Quantum bond vibrations in decapentaene, C₁₀H₁₂

In a Su–Schrieffer–Heeger model without Coulomb terms, 10 π electrons in all, each of spin ½, move on 10 carbon atoms, bonded along 1–2–3–4–5–6–7–8–9–10. The one-electron matrix h has −t on each of the 9 bonds, and each t is the coordinate of its own untruncated oscillator, with the potential (t − 1)²/κ and the quantum ω. In units of an unstrained bond's hopping, κ = 0.4 and ω = 0.05. Enclose the ground energy E, counted from the free oscillators' zero-point energy.

Bounds are rounded outwards (lower ones down, upper ones up), and both terms of a bond's energy are rounded so as to lower it. The tables' gaps come from the printed numbers.

At t = 1, det(x + h) = (x⁵ − x⁴ − 4x³ + 3x² + 3x − 1)(x⁵ + x⁴ − 4x³ − 3x² + 3x + 1). The occupied Hückel levels are −1.919, −1.683, −1.310, −0.831, −0.285, which before rounding give −12.053. A Lewis structure that doubles 1–2, 3–4, 5–6, 7–8, 9–10, at t = 1.4, gives E ≤ −5·2.4 = −12.

At any geometry the electrons' energy is at least −tr|X|, with X = h − μ, and tr|X| ≤ tr(A + XA⁻¹X)/2 for every matrix A > 0. That is quadratic in the t's, so H lies above a set of softened harmonic oscillators. For μ = 0 and a diagonal A, each atom adds −A/2. A bond gains −ct², with c the mean of 1/A on its two atoms, and its ground energy is −c/(1 − κc) + (ω/2)(√(1 − κc) − 1).
A = 1.7, as in McClelland's bound, gives E ≥ −10·0.85 − 9(0.7693 + 0.0032) = −15.4525. Better, take A = 1.4 on the two atoms with one bond and 1.8 on the eight atoms with two bonds:
two bonds of type 1–2: c = 40/63, 1 − κc = 47/63, energy −0.8511 − 0.0035
seven bonds of type 2–2: c = 5/9, 1 − κc = 7/9, energy −0.7143 − 0.003
So E ≥ −(2·1.4 + 8·1.8)/2 − 2·0.8546 − 7·0.7173 = −15.3303.

From above, relaxing the bonds to t = 1 + κp, with p the bond order, moves the levels to −2.41, −2.12, −1.67, −1.10, −0.45, at an elastic cost of 1.732. From the unrounded levels, that determinant gives E ≤ −13.7611, and mixing in states with one phonon and one electron–hole pair gives E ≤ −13.7700 (10 ms). The unrounded levels' HOMO–LUMO gap goes from 0.569 to 0.896. The tables give upper minus lower bound relative to the upper bound's gain over Hückel, here 1.7170. The choice A = |X|, with μ at the Fermi level, makes the inequality exact at one geometry. At the relaxed one its diagonal is 1.21, 1.73, 1.57, 1.63, 1.60, 1.60, 1.63, 1.57, 1.73, 1.21. The first two rows are worked above, and each later bound is a separate certificate with a full matrix A.
A | E ≥ | gap
a number | −15.4525 | 98%
by number of bonds | −15.3303 | 91%
|X| with every t ≈ 1.27 | −13.8848 | 6.7%
|X| at the relaxed geometry | −13.8070 | 2.2%
optimized (5 ms) | −13.8067 | 2.1%

At the relaxed geometry the comparison potential touches the true one and is convex, so for classical nuclei that geometry is the global minimum (to 10⁻⁶ in energy). The optimized A leaves frequencies of 0.70, 0.72, 0.73, 0.75, 0.79, 0.85, 0.87, 0.88, 0.89 times ω. Against the determinant it loses 0.0456, 0.65% of that in the potential's minimum and 99.35% in zero-point energy, while the phonon admixture gains 0.0089. Uncertified:
bonds | Hückel p | relaxed t | mean t in the lower bound
1–2, 9–10 | 0.86 | 1.36 | 1.35
2–3, 8–9 | 0.50 | 1.18 | 1.18
3–4, 7–8 | 0.75 | 1.32 | 1.32
4–5, 6–7 | 0.54 | 1.20 | 1.20
5–6 | 0.73 | 1.31 | 1.31

one change | range of relaxed t | E ≥, relaxed A | E ≥, optimized A | E ≤ | gap
ω = 0.03 | as above | −13.789 | −13.789 | −13.766 | 1.3%
ω = 0.3 | as above | −14.036 | −14.026 | −13.808 | 12%
ω = 0.5 | as above | −14.219 | −14.193 | −13.834 | 20%
ω = 1 | as above | −14.677 | −14.586 | −13.885 | 38%
κ = 0.1 | 1.05 to 1.09 | −12.490 | −12.490 | −12.478 | 2.8%
κ = 0.2 | 1.09 to 1.18 | −12.927 | −12.927 | −12.906 | 2.5%
κ = 0.3 | 1.14 to 1.27 | −13.366 | −13.366 | −13.336 | 2.3%
κ = 1.2 | 1.41 to 2.13 | −17.418 | −17.418 | −17.340 | 1.5%
κ = 1.5 | 1.46 to 2.43 | −18.809 | −18.808 | −18.722 | 1.3%